Zero-point isotope shift between ⁹Be¹⁴N⁻ and ⁹Be¹⁵N⁻

The ³Π state of ⁹Be¹⁴N⁻, not rotating and with electron spin ignored, is modelled in cm⁻¹ on the whole line by

H = −12.2976 d²/dx² + V, V = 26770y² + 1700y³ − 500y⁴ − 1300y⁵, y = 1 − e⁻ˣ < 1.

Here x = 2(r − 1.5) for a bond length r in Å, and the reduced mass 5.48324 u gives the kinetic coefficient K = 12.2976. V was fitted to B3LYP/def2-TZVPPD energies from 1.26 to 1.97 Å (rms error 6 cm⁻¹ about its unrounded minimum) and made to keep a single well outside that range; the rounded numbers define H.

For ⁹Be¹⁵N⁻ (reduced mass 5.62977 u) V is the same and K = 11.9775. With E(K) the lowest eigenvalue, bound Δ = E(12.2976) − E(11.9775), and the rms spread of r in ⁹Be¹⁴N⁻. All claims are about this model, not about experiment.

Bounds, including derived ones and any figure marked "at least", are rounded outwards (lower ones down, upper ones up). Percentages of Δ come from the printed bounds, and ⟨V⟩ is the printed upper bound less the kinetic energy.

Sturm's theorem gives V ≥ 25814(y + 0.00091)² − 0.58, a Morse curve, so at each K used below

E(K) ≥ 1.00091√(25814K) − K/4 − 0.58.

This is 560.2 for ⁹Be¹⁴N⁻ and 552.9 for ⁹Be¹⁵N⁻. The state exp(−px − be⁻ˣ) has kinetic energy Kp/2. For ⁹Be¹⁴N⁻, p = 46.15 and b = 46.6 give 283.7671 and ⟨V⟩ ≈ 286.9304, so E ≤ 570.6975, with energy variance 19.29. For ⁹Be¹⁵N⁻, p = 46.75 and b = 47.2 give 279.9741 and ⟨V⟩ ≈ 283.2866, so E ≤ 563.2607, with energy variance 18.51. From V ≥ 25900(y + 0.003)² − 7, the next levels are at least 1663 and 1641. Temple's inequality subtracts 19.29/1092.3 and 18.51/1077.7, leaving the lower bounds 570.6797 and 563.2434.

Subtracting gives −4 ≤ Δ ≤ 18 with the Morse bound, which does not even fix the sign. But H is linear in K, so E(K) is concave, and the slope Δ/0.3201 lies between those of chords reaching a distance h further out on either side, to fictitious masses. Errors in E are then multiplied by 0.3201/h, while curvature costs more as h grows. With h = 6, the Morse formula gives E(18.2976) ≥ 682.7 and E(5.9775) ≥ 391, so

(682.7 − 570.6975)/6 ≤ Δ/0.3201 ≤ (563.2607 − 391)/6, or 5.9 ≤ Δ ≤ 9.2.

The table repeats this with three grades of bound on E, each also calculated at the fictitious masses. The last multiplies the trial state by a sextic in y (5 ms per mass), which gives [570.691863, 570.691864] and [563.255073, 563.255075] for the two real ones.

Δ from | Morse | Temple | Temple, 7 functions
subtraction | [−4, 18] | [7.419, 7.455] | [7.436788, 7.436791]
h = 6 | [5.9, 9.2] | [6.6, 8.8] | [6.6, 8.8]
h = 2 | [5.3, 9.4] | [7.10, 7.84] | [7.10, 7.84]
h = 0.5 | [0, 15] | [7.30, 7.58] | [7.31, 7.57]
h = 0.1 | [−27, 41] | [7.31, 7.56] | [7.37, 7.51]
h = 0.02 | [−161, 173] | [7.09, 7.78] | [7.38, 7.49]

With the Morse bound, chords at h = 6 narrow the width from 296% of Δ to 44%. With Temple's, subtraction (0.48% of Δ) beats the best chords (3.4%, at h = 0.1). With 7 functions, subtraction (4.0×10⁻⁵% of Δ) beats the best chords (1.5%, at h = 0.02). The table's best ends give 7.436788 ≤ Δ ≤ 7.436791 cm⁻¹. The harmonic rule √26770·(√12.2976 − √11.9775) = 7.516641 is too high by at least 0.079; less the Morse term 0.3201/4 it is 7.436616, too low by at least 0.00017.

The slope dE/dK is ⟨−d²/dx²⟩. Chords to K = 12.2976 ± 0.01, with 11 functions, put it between 23.0741 and 23.0837, so Heisenberg's inequality gives Var x ≥ 1/(4·23.0837). In the other direction, the sum rule Σₙ(Eₙ − E₀)|x₀ₙ|² = 12.2976 gives Var x ≤ 12.2976/(E₁ − E₀). From V ≥ 26000(y + 0.004)² − 12, E₂ ≥ 2749, and Lehmann's method with 10 functions proves E₁ − E₀ ≥ 1124.34. Dividing by the scale 2 Å⁻¹, the rms spread of r in ⁹Be¹⁴N⁻ lies in [5.203, 5.230] pm. A grid solution has 5.216 pm, with 0.97% of the sum rule beyond n = 1 (both uncertified). The harmonic value 5.1760 pm is too low by at least 0.026 pm.

Gaps and ratios use the printed bounds unless stated. Intermediate decimals and uncertified values are each rounded from full precision.